Three strictly correlated electrons in a nanocrystal of 10 cubes

In continuous space, the density ρ is constant on unit cubes, listed with their lowest corners: A (0,1,0) 0.1, B (1,1,0) 0.1, C (1,0,1) 0.4, D (1,1,1) 0.4, E (0,0,2) 0.4, F (1,0,2) 0.5, G (0,1,2) 0.3, H (1,1,2) 0.5, J (1,0,3) 0.2, K (2,0,3) 0.1. Pairs at distance d repel with w = 1/√(d² + 1). V is the least mean repulsion of any plan, a joint distribution of the 3 positions with density ρ.

Bounds on V are rounded outwards (lower ones down, upper ones up), and the constant κ is rounded up. Gaps come from the printed numbers.

With ∫rρ = (3.8, 2.9, 6.6) and ∫r²ρ = 26.00, the mean d² of a pair is at most (26.00 − 66.41/3) ≈ 3.86, which would need a fixed centre of mass. As w is falling and convex in d², V ≥ 1.360.

A plan on cell centres becomes a continuous one, with the same distances, when all particles slide together across their cells. This one gives V ≤ 1.609:
probability | cells | d² | repulsion, rounded
0.1 | AFH | 6, 5, 1 | 0.378 + 0.408 + 0.707 = 1.493
0.1 | BFG | 5, 5, 2 | 0.408 + 0.408 + 0.577 = 1.393
0.2 | CEH | 2, 2, 2 | 0.577 + 0.577 + 0.577 = 1.731
0.2 | CHJ | 2, 4, 2 | 0.577 + 0.447 + 0.577 = 1.601
0.1 | DEF | 3, 2, 1 | 0.500 + 0.577 + 0.707 = 1.784
0.1 | DEK | 3, 6, 5 | 0.500 + 0.378 + 0.408 = 1.286
0.2 | DFG | 2, 2, 2 | 0.577 + 0.577 + 0.577 = 1.731

For a lower bound, take any plan and round each coordinate up or down at random, independently and without bias, to a mesh of spacing h. That adds a variance of h²/6 on average, so if w″ ≤ κ the repulsion rises by at most κh²/6 for each pair and axis, or 3κh²/2 in all. Here w″ peaks at d² = 1.5, and κ = 0.203 suffices. Whatever the plan, each cell's weight goes equally to its corners, giving node occupations m. So for any potential u on the nodes, the rounded plan costs at least the mesh bound, Σmu + min(repulsion − Σu), minimized over all their configurations. For h = 1, with an optimal u rounded:
y = 1, z = 0, x = 0, 1, 2: m = 0.0125, 0.025, 0.0125; u = 0.043, 0.122, 0.096
y = 2, z = 0, x = 0, 1, 2: m = 0.0125, 0.025, 0.0125; u = 0, 0.053, 0.032
y = 0, z = 1, x = 1, 2: m = 0.05, 0.05; u = 0.29, 0.249
y = 1, z = 1, x = 0, 1, 2: m = 0.0125, 0.125, 0.1125; u = 0.224, 0.402, 0.339
y = 2, z = 1, x = 0, 1, 2: m = 0.0125, 0.075, 0.0625; u = 0.164, 0.261, 0.22
y = 0, z = 2, x = 0, 1, 2: m = 0.05, 0.1625, 0.1125; u = 0.289, 0.476, 0.388
y = 1, z = 2, x = 0, 1, 2: m = 0.0875, 0.3125, 0.225; u = 0.402, 0.681, 0.532
y = 2, z = 2, x = 0, 1, 2: m = 0.0375, 0.15, 0.1125; u = 0.261, 0.448, 0.359
y = 0, z = 3, x = 0, 1, 2, 3: m = 0.05, 0.1375, 0.1, 0.0125; u = 0.249, 0.388, 0.328, 0.133
y = 1, z = 3, x = 0, 1, 2, 3: m = 0.0875, 0.2375, 0.1625, 0.0125; u = 0.339, 0.532, 0.418, 0.174
y = 2, z = 3, x = 0, 1, 2: m = 0.0375, 0.1, 0.0625; u = 0.22, 0.36, 0.299
y = 0, z = 4, x = 1, 2, 3: m = 0.025, 0.0375, 0.0125; u = 0.15, 0.133, 0.029
y = 1, z = 4, x = 1, 2, 3: m = 0.025, 0.0375, 0.0125; u = 0.202, 0.174, 0.051
Rounded down, Σmu is 1.1911 and the minimum is 0.1035, with particles at (2, 0, 1), (1, 1, 2) and (1, 2, 3).

Finer meshes, with upper bounds from sliding plans across cells of side h (the best of which stands for V in gap/V), give
h | nodes | mesh bound | 3κh²/2, rounded up | V ≥ | V ≤ | gap/V | time
1 | 40 | 1.294 | 0.305 | 0.989 | 1.609 | 42% | 0.03 s
1/2 | 177 | 1.411 | 0.077 | 1.334 | 1.492 | 11% | 0.5 s
1/3 | 472 | 1.435 | 0.034 | 1.401 | 1.472 | 4.8% | 8 s

Averages over the finest plan (uncertified):
one electron in | the others' centre | nearest neighbour
A, around (0.5, 1.5, 0.5) | (1.4, 0.9, 2.5) | 2.2
B, around (1.5, 1.5, 0.5) | (1.2, 0.8, 2.5) | 2.0
C, around (1.5, 0.5, 1.5) | (1.2, 1.1, 2.7) | 1.5
D, around (1.5, 1.5, 1.5) | (1.2, 0.7, 2.7) | 1.5
E, around (0.5, 0.5, 2.5) | (1.6, 1.2, 2.1) | 1.6
F, around (1.5, 0.5, 2.5) | (1.1, 1.3, 1.9) | 1.4
G, around (0.5, 1.5, 2.5) | (1.6, 0.7, 2.1) | 1.6
H, around (1.5, 1.5, 2.5) | (1.1, 0.7, 2.0) | 1.4
J, around (1.5, 0.5, 3.5) | (1.3, 1.1, 1.8) | 1.8
K, around (2.5, 0.5, 3.5) | (1.1, 1.0, 2.0) | 2.0